Lehmann's bounds on two ¹A′ levels of BeHeH⁵⁺ (equilateral triangle, R = 2 bohr)

Two electrons move in the continuum around fixed nuclei: Be, He and H form an equilateral triangle of side R, where R = 2. In atomic units Ĥ = h₁ + h₂ + 1/r₁₂, with h = −∇²/2 − 4/r_Be − 2/r_He − 1/r_H. Energies omit the nuclear repulsion, 2/2 + 4/2 + 8/2 = 7. The point group is Cs, with Be at (0.76, 0, 0), He at (−1.13, 0.65, 0) and H at (−0.76, −1.31, 0). In the sector ¹A′ (totally symmetric), the levels are E₀ ≤ E₁ ≤ …, with each multiplet counted once. Enclose the lowest few together.

Energy bounds are rounded outwards (lower ones and ρ down, upper ones up), and certified gaps are rounded up. The height above E₀ and its percentage come from the printed bounds.

The states of h below −2.05 are counted by the eigenvalues above 1 of its Birman–Schwinger kernel. Expanding that in 1518 Sturmians, with a bound on the rest, shows that eigenvalue number 12 is at most 0.962, so there are only 11: 8×a′ + 3×a″. Gaussian orbitals |i⟩ approximate those, and 7×a′ + 2×a″ more allow for correlation. Bounds on their residuals prove h ≥ Σ eᵢ|i⟩⟨i| − 2.05(1 − P), where P projects on all 20. These are the main ones used below, with their radius about the centre of charge, their mean inverse distance from each kind of centre (which shows where they sit) and their e:

orbital | √⟨r²⟩ | ⟨1/r_Be⟩ | ⟨1/r_He⟩ | ⟨1/r_H⟩ | e
1a′ | 0.861 | 4.00 | 0.50 | 0.50 | −9.508
2a′ | 1.31 | 0.66 | 1.74 | 0.58 | −4.674
3a′ | 1.38 | 0.87 | 0.71 | 0.91 | −3.698
4a′ | 1.4 | 1.00 | 0.97 | 0.46 | −3.308
5a′ | 1.8 | 1.05 | 0.39 | 0.40 | −3.131
6a′ | 1.8 | 0.72 | 0.55 | 0.99 | −2.729
7a′ | 2.1 | 0.54 | 0.61 | 0.59 | −2.287

Without repulsion a configuration has its bare energy, the sum of its e. A state with an electron outside P is only known to lie above −9.508 − 2.05 = −11.558, a ceiling on every bound from these orbitals. Bazley's projection restores part of the repulsion: by Cauchy–Schwarz, 1/r₁₂ is at least the operator that is (Q r₁₂ Q)⁻¹ on a set Q of configurations and 0 elsewhere, so that replacement lowers every level.

Alone in Q, a configuration is lifted by 1/⟨r₁₂⟩, which is less than its true ⟨1/r₁₂⟩, while the others stay at their bare energies. The lowest few are:

sector | configuration | bare | ⟨r₁₂⟩ | bare + 1/⟨r₁₂⟩ | ⟨1/r₁₂⟩
¹A′ | (1a′)² | −9.508 − 9.508 = −19.016 | 0.5477 | −17.19 | 2.50
¹A′ | 1a′ 2a′ | −9.508 − 4.674 = −14.182 | 1.813 | −13.63 | 0.663
¹A′ | 1a′ 3a′ | −9.508 − 3.698 = −13.206 | 1.504 | −12.54 | 0.885
¹A′ | 1a′ 4a′ | −9.508 − 3.308 = −12.816 | 1.428 | −12.12 | 1.02
¹A′ | 1a′ 5a′ | −9.508 − 3.131 = −12.639 | 1.357 | −11.90 | 1.03
¹A′ | 1a′ 6a′ | −9.508 − 2.729 = −12.237 | 1.957 | −11.73 | 0.726
¹A′ | 1a′ 7a′ | −9.508 − 2.287 = −11.795 | 2.224 | −11.35 | 0.535

That projection supplies a ρ ≤ Eₙ. Take the lowest n Ritz functions ψ of K correlated Gaussians, with upper bounds λ and residuals r = (Ĥ − λ)ψ. If their matrix of (Ĥ − x)(Ĥ − ρ) has k negative eigenvalues, then at least k levels lie between x and ρ, so Eₙ₋ₖ > x. That is Lehmann's bound. Even with half its kinetic energy, h is certified to stay above −19.7. So with T the electrons' kinetic energy and any s > 0, Ĥ + c ≥ (T + s)/2 for c = 39.4 + s/2. Dividing the product by Ĥ + c gives a weighted bound, in which (ρ + c)μ takes the place of ‖r‖² when x is near λ, for a certified μ ≥ 2⟨r|(T + s)⁻¹|r⟩. For comparison, "one by one" estimates the gap from applying that to single functions from the top down, each taking as its ρ the better of the result for the level above and Bazley's bound on it.

¹A′ has 15·16/2 (a′⊗a′) + 5·6/2 (a″⊗a″) = 135 configurations. With Q made from the lowest orbitals:

orbitals | size of Q | E₀ ≥ | E₁ ≥ | E₂ ≥
1 | 1 | −17.191 | −14.182 | −13.206
2 | 3 | −17.183 | −13.625 | −13.206
3 | 6 | −17.174 | −13.623 | −12.816
4 | 7 | −17.172 | −13.622 | −12.816
6 | 16 | −17.130 | −13.602 | −12.525
11 | 42 | −17.118 | −13.593 | −12.507
15 | 76 | −17.091 | −13.585 | −12.481
20 | 135 | −16.905 | −13.575 | −12.462

Take n = 2, ρ = −12.462, s = 10 and c = 44.4. In brackets is each Ritz value's gap to its weighted lower bound, with both rounded outwards:

K | λ₀ | λ₁ | seconds
8 | −16.538 (1.969) | −13.448 (4.524) | 0.3
16 | −16.652 (0.295) | −13.528 (1.406) | 0.7
32 | −16.666 (0.042) | −13.556 (0.289) | 1.4
64 | −16.6682 (0.0051) | −13.561 (0.040) | 3.5
128 | −16.66853 (0.00044) | −13.5616 (0.0040) | 11
256 | −16.668549 (0.000079) | −13.56168 (0.00058) | 40

At K = 256, the certified gaps compare with the estimates from the matrix's diagonal alone:

level | ‖r‖²/(ρ − λ) | unweighted gap | μ(ρ + c)/(ρ − λ) | weighted gap | one by one
E₀ | 1.44/4.206549 ≈ 0.34 | 0.35 | 1.02×10⁻⁵·31.938/4.206549 ≈ 7.7×10⁻⁵ | 0.000079 | 0.00010
E₁ | 1.21/1.09968 ≈ 1.1 | 1.2 | 1.96×10⁻⁵·31.938/1.09968 ≈ 0.00057 | 0.00058 | 0.00057

level | leading configurations (uncertified) | best enclosure | height above E₀
E₀ | (1a′)² 98% | [−16.668628, −16.668549] | —
E₁ | 1a′ 2a′ 97% | [−13.56226, −13.56168] | [3.106289, 3.106948] (±0.011%)